Casimir bounds for spins 1 on an 11-site fragment of the face-centred cubic lattice

All 11 sites have spin s = 1. H = Σ J Sᵢ·Sⱼ over 21 bonds:
J = 2 on 1–3, 3–4, 4–8, 5–7, 7–10, 8–10
J = 1 on 2–4, 2–6, 2–8, 2–9, 3–7, 3–8, 4–9, 6–8, 6–10, 6–11, 7–8, 8–9, 8–11, 9–11, 10–11
Bound E₀, the lowest of its 177,147 energies, by splitting H into solvable pieces.

Bounds are rounded outwards (lower ones down, upper ones up). Gaps, the slack and its shares come from the printed numbers.

If H is a sum of pieces, E₀ is at least the sum of their lowest eigenvalues. S(A) sums the spins on the sites A, so S(A)² = Σ s(s+1) + 2Σ Sᵢ·Sⱼ. Two such spins of sizes a and b, coupled to c (written a ⊗ b → c), have S(A)·S(B) = [c(c+1) − a(a+1) − b(b+1)]/2. Images are under the 4 symmetries generated by (1 5)(2 6)(3 7)(4 10)(9 11) and (2 9)(6 11).

Minimizing each bond, E₀ ≥ −6×2×1×(1 + 1) − 15×1×(1 + 1) = −54. That would need S₈·S(2,3,4,6,7,9,10,11) = −8×2 = −16, below its minimum −9.

A star is a site with some of its neighbours. A linear program shares the couplings among stars:
  0.5 S₈·S(2,3,4,6,7,9,10,11) ≥ −0.5×1×(8 + 1) = −4.5
  0.5 S₂·S(4,6,8,9) ≥ −0.5×1×(4 + 1) = −2.5; likewise S₆·S(2,8,10,11), S₉·S(2,4,8,11) and S₁₁·S(6,8,9,10)
  0.5 S₃·S(1,4,7) ≥ −0.5×1×(3 + 1) = −2; likewise S₇·S(3,5,10)
  0.5 S₄·S(2,8,9) ≥ −0.5×1×(3 + 1) = −2; likewise S₁₀·S(6,8,11)
  0.5 S₈·S(3,4,10) ≥ −0.5×1×(3 + 1) = −2; likewise S₈·S(4,7,10)
  1.5 S₃·S(1,4) ≥ −1.5×1×(2 + 1) = −4.5; likewise S₇·S(5,10)
Pairs in several pieces get their full J: 1.5 + 0.5 = 2 on 1–3, 3–4; 2×0.5 = 1 on 2–4, 2–6, 2–8, 2–9, 3–7, 3–8; 4×0.5 = 2 on 4–8 (and pairs equivalent by symmetry). So E₀ ≥ −4.5 − 4×2.5 − 2×2 − 2×2 − 2×2 − 2×4.5 = −35.5. No weights do better: ⟨Sᵢ·Sⱼ⟩ = −2 on 1–3, 5–7; −1.25 on 2–4, 4–9, 6–10, 10–11; −1 on 2–6, 2–8, 3–4, 3–7, 3–8, 6–8, 7–8, 7–10, 8–9, 8–11, 9–11; −1.75 on 2–9, 6–11; −1.5 on 4–8, 8–10 obeys all such inequalities at this energy. But it makes S(2,4,8,9)² = 8 + 2×(−2×1.25 − 2×1 − 1.75 − 1.5) = −7.5, below its minimum 0.

Adding triangles and tetrahedra:
  0.5 S(2,4,8,9)² ≥ 0; likewise S(6,8,10,11)²
  S₃·S(1,4) ≥ −1×(2 + 1) = −3; likewise S₇·S(5,10)
  0.5 S₃·S(1,7) ≥ −0.5×1×(2 + 1) = −1.5; likewise S₇·S(3,5)
  0.5 S(3,4,8)² ≥ 0; likewise S(7,8,10)²
  0.5 S₁·S₃ ≥ −0.5×1×(1 + 1) = −1; likewise S₅·S₇
  S₂·S₆ ≥ −1×(1 + 1) = −2; likewise S₉·S₁₁
Pairs in several pieces get their full J: 1 + 2×0.5 = 2 on 1–3; 2×1 = 2 on 3–4, 4–8; 2×0.5 = 1 on 3–7 (and pairs equivalent by symmetry). Subtract the squares' s(s+1) terms, 7×2 = 14. So E₀ ≥ −2×3 − 2×1.5 − 2×1 − 2×2 − 14 = −29. Bicliques such as S(2,8)·S(4,6,9) gain nothing.

S(A)², S(B)² and S(A)·S(B) commute, so mixed pieces are solvable too, bonded or not:
  0.5 S₂·S(4,6,8,9) + 0.125 S(4,6,8,9)² is least at 1 ⊗ 2 → 1: 0.5×(−3) + 0.125×6 = −0.75 [4 images]
  0.2 S₃·S(1,4,7,8) + 0.025 S(1,4,7,8)² is least at 1 ⊗ 4 → 3: 0.2×(−5) + 0.025×20 = −0.5 [2 images]
  −0.25 S₂·S(8,10,11) + 0.125 S(8,10,11)² is least at 1 ⊗ 1 → 2: −0.25×1 + 0.125×2 = 0 [4 images]
  0.3 S₃·S(1,4,7) − 0.025 S(1,4,7)² is least at 1 ⊗ 3 → 2: 0.3×(−4) − 0.025×12 = −1.5 [2 images]
  S₃·S(1,4,8) + 0.225 S(1,4,8)² is least at 1 ⊗ 2 → 1: (−3) + 0.225×6 = −1.65 [2 images]
  0.5 S₄·S(3,8) + 0.125 S(3,8)² is least at 1 ⊗ 2 → 1: 0.5×(−3) + 0.125×6 = −0.75 [2 images]
  −0.5 S₈·S(1,3) + 0.25 S(1,3)² is least at 1 ⊗ 1 → 2: −0.5×1 + 0.25×2 = 0 [2 images]
  −0.45 S₁·S₄ ≥ −0.45×1×1 = −0.45; likewise S₅·S₁₀
Pairs in several pieces get their full J: 1 + 0.5 + 0.3 + 0.2 = 2 on 1–3, 3–4; 0.45 + 0.05 − 0.05 − 0.45 = 0 on 1–4; 0.05 − 0.05 = 0 on 1–7, 3–10; 0.45 + 0.05 − 0.5 = 0 on 1–8; 0.5 + 2×0.25 = 1 on 2–4; 2×0.5 = 1 on 2–6, 2–9; 0.5 + 3×0.25 − 0.25 = 1 on 2–8; 0.25 − 0.25 = 0 on 2–10; 2×0.25 − 2×0.25 = 0 on 2–11; 2×0.3 + 2×0.2 = 1 on 3–7; 1 + 0.25 + 0.2 + 0.05 − 0.5 = 1 on 3–8; 0.5 + 0.45 + 4×0.25 + 0.05 = 2 on 4–8 (and pairs equivalent by symmetry). Subtract the squares' s(s+1) terms, 6.4×2 = 12.8. So E₀ ≥ −4×0.75 − 2×0.5 − 2×1.5 − 2×1.65 − 2×0.75 − 2×0.45 − 12.8 = −25.5.

Any state's mean energy bounds E₀ from above. A collinear state with 3, 5, 6, 8, 9 down frustrates 2–4, 3–8, 6–8, 7–10, 8–9, 10–11 and gives −5×2 − 10×1 + 5×1 + 2 = −13. In a coupled state Sᵢ acts as gᵢS(A) (projection theorem), with g = 1 at first. Joining A to B adds the energy K times the product S(A)·S(B), where K = Σ J gᵢgⱼ over the bonds between them:
  Align S(1,4) to 2: g = 1/2.
  Align S(2,11) to 2: g = 1/2.
  Align S(5,10) to 2: g = 1/2.
  Align S(6,9) to 2: g = 1/2.
  S(1,4) with S₃, 2 ⊗ 1 → 1: product (2 − 6 − 2)/2 = −3, K = 2×2×(1/2) = 2, energy −6; g scales by (6 − 3)/2 = 3/2 and −1/2.
  S(2,11) with S(6,9), 2 ⊗ 2 → 0: product (0 − 6 − 6)/2 = −6, K = 4×1×(1/2)×(1/2) = 1, energy −6.
  S(5,10) with S₇, 2 ⊗ 1 → 1: product (2 − 6 − 2)/2 = −3, K = 2×2×(1/2) = 2, energy −6; g scales by (6 − 3)/2 = 3/2 and −1/2.
  S(1,3,4) with S(5,7,10), 1 ⊗ 1 → 2: product (6 − 2 − 2)/2 = 1, K = 1×(−1/2)×(−1/2) = 0.25, energy 0.25; g scales by 1/2 and 1/2.
  S(1,3,4,5,7,10) with S₈, 2 ⊗ 1 → 1: product (2 − 6 − 2)/2 = −3, K = 2×1×(−1/4) + 2×2×(3/8) = 1, energy −3.
So E₀ ≤ −3×6 + 0.25 − 3 = −20.75, with S = 1 carried by S(1,3,4,5,7,8,10).

method | certified E₀ | relative gap to −22.534
21 bonds | ≥ −54.000 | 140%
+ 335 stars | ≥ −35.500 | 58%
+ 15 triangles and tetrahedra | ≥ −29.000 | 29%
+ 29 bicliques | ≥ −29.000 | 29%
20 pieces as above | ≥ −25.500 | 13%
best mixed pieces found on pairs, ≤ 6 connected sites, stars or bicliques (0.1 s) | ≥ −25.233 | 12%
SDP, ⟨O†O⟩ ≥ 0 for O linear in the spins (22 moments, <0.1 s) | ≥ −30.686 | 36%
SDP, O quadratic (500 moments, 0.4 s) | ≥ −22.997 | 2.1%
collinear | ≤ −13.000 | 42%
coupled | ≤ −20.750 | 7.9%
matrix-product state (51 multiplets kept, S = 0, 0.8 s) | ≤ −22.534 | 0

Uncertified ⟨Sᵢ·Sⱼ⟩, averaged over images, in the matrix-product state (coupled state in brackets): −1.582 (−1.500) on 1–3, −0.266 (0.000) on 2–4, −1.570 (−1.500) on 2–6, −0.018 (0.000) on 2–8, −1.185 (−1.500) on 2–9, −1.130 (−1.500) on 3–4, −0.765 (0.250) on 3–7, 0.146 (0.750) on 3–8, −1.143 (−1.125) on 4–8. The last split's slack, −22.534 + 25.5 = 2.966, divides among its pieces by how far their means in that state (from unrounded correlations) exceed their minima:
piece | mean | minimum | share with images
0.5 S₂·S(4,6,8,9) + 0.125 S(4,6,8,9)² | −0.616 | −0.75 | 18%
−0.25 S₂·S(8,10,11) + 0.125 S(8,10,11)² | 0.134 | 0 | 18%
S₃·S(1,4,8) + 0.225 S(1,4,8)² | −1.416 | −1.65 | 16%
0.3 S₃·S(1,4,7) − 0.025 S(1,4,7)² | −1.29 | −1.5 | 14%
0.5 S₄·S(3,8) + 0.125 S(3,8)² | −0.60 | −0.75 | 10%
−0.45 S₁·S₄ | −0.30 | −0.45 | 10%
−0.5 S₈·S(1,3) + 0.25 S(1,3)² | 0.12 | 0 | 8%
0.2 S₃·S(1,4,7,8) + 0.025 S(1,4,7,8)² | −0.415 | −0.5 | 6%